XY star of five spins with a mode that reaches three spins

With Pauli matrices X, Y, Z, and no cut-off on the quanta, whose energy is the unit,
H = h + a†a + gV(a + a†), g = 0.4,
h = 0.5(X₁X₂ + Y₁Y₂ + X₁X₃ + Y₁Y₃ + X₁X₄ + Y₁Y₄ + X₁X₅ + Y₁Y₅),
V = Z₃ + Z₄ + Z₅.
Enclose the lowest energy E.

Bounds are rounded outwards (lower ones down, upper ones up). Gaps come from the printed numbers.

h has the lowest level −2.449. With |A|² = A†A, dropping |a + gV|² leaves h − 0.16V² ≥ −3.079, where
V² = 3 + 2(Z₃Z₄ + Z₃Z₅ + Z₄Z₅).
The bound ignores the commutators
C = [h, V] = −i(X₁Y₃ − Y₁X₃ + X₁Y₄ − Y₁X₄ + X₁Y₅ − Y₁X₅),
D = [V, C] = −2(X₁X₃ + Y₁Y₃ + X₁X₄ + Y₁Y₄ + X₁X₅ + Y₁Y₅),
C†C = 6 − 2(Z₁Z₃ + Z₁Z₄ + Z₁Z₅ − X₃X₄ − Y₃Y₄ − X₃X₅ − Y₃Y₅ − X₄X₅ − Y₄Y₅).

Eigenstates have ⟨[H, Va]⟩ = ⟨(C − V)a − gV²⟩ = 0. Adding cg times this and its adjoint turns the square into |a + g(1 − c)V − gcC|², and leaves h − g²[(1 + c²)V² − c(1 − c)D + c²C†C]. Its lowest level, a lower bound on E for any c, is at least −3.059 at c = 0.03, −3.050 at 0.05, −3.038 at 0.1, −3.044 at 0.15 and −3.068 at 0.2 (near the best of eleven values tried, 10 ms in all). For c = 0.1 the operator is
h − 0.1616V² + 0.0144D − 0.0016C†C = −0.4944 + 0.5(X₁X₂ + Y₁Y₂) + 0.4712(X₁X₃ + Y₁Y₃ + X₁X₄ + Y₁Y₄ + X₁X₅ + Y₁Y₅) + 0.0032(Z₁Z₃ + Z₁Z₄ + Z₁Z₅ − X₃X₄ − Y₃Y₄ − X₃X₅ − Y₃Y₅ − X₄X₅ − Y₄Y₅) − 0.3232(Z₃Z₄ + Z₃Z₅ + Z₄Z₅).

The adiabatic bound works with the coordinate q = (a + a†)/2 instead. The zero-point energy of an oscillator of frequency κ gives a†a ≥ (1 − κ²)q² − (1 − κ)/2, and what is left can be minimized at each q. The lowest level of h + 0.8qV is concave in q, so it lies above its chords, and its slope is at most 2.4 in size. At q = 0, ±0.2, …, ±1.4 it is at least −2.45, −2.596, −2.795, −3.15, −3.559, −3.978, −4.406, −4.842. With κ = 0.2 the worst piece is −1.838 − 2.14q + 0.96q² − 0.4, at q ≈ 1.115, so E ≥ −3.431. A finer and wider grid gives −3.430 at κ = 0.2, and a coherent state at q = 1.05 gives E ≤ −2.981.

Ritz gives −2.640 with 1 quantum, −2.824 with 2, −2.981 with 4 and −3.002181 with 8. From below, E ≥ x if every 32×32 pivot Fₙ = h + n − x − (n + 1)g²VFₙ₊₁⁻¹V is positive, where a completed square shows Fₙ ≥ n/2 for large n. With that and Ritz at 19 quanta, E is in [−3.0022223, −3.0022222] (50 ms). Relative to the shift from h's level (≈ 0.553) the gaps are 14% (square), 6.5% (commutator) and 77% (adiabatic).

uncertified means | h | V² | D | C†C
lowest level at c = 0 | −1.90 | 7.37 | 4.77 | 9.41
at c = 0.1 | −1.88 | 7.49 | 4.59 | 9.23
Ritz state, with ⟨a†a⟩ ≈ 1.1 | −1.85 | 7.58 | 4.41 | 9.15

As g varies, with the lower bounds on the left:
g | square | commutator (c) | adiabatic (κ) | E | coherent state
0.1 | −2.470 | −2.465 (0.15) | −2.537 (0.9) | [−2.461, −2.460] | −2.455
0.2 | −2.537 | −2.515 (0.15) | −2.657 (0.75) | [−2.500, −2.499] | −2.476
0.3 | −2.672 | −2.622 (0.15) | −2.917 (0.35) | [−2.586, −2.585] | −2.529
0.4 | −3.079 | −3.038 (0.1) | −3.430 (0.2) | [−3.003, −3.002] | −2.981
0.6 | −4.650 | −4.607 (0.1) | −5.027 (0.1) | [−4.561, −4.560] | −4.545
0.8 | −7.023 | −6.986 (0.05) | −7.434 (0.05) | [−6.952, −6.951] | −6.943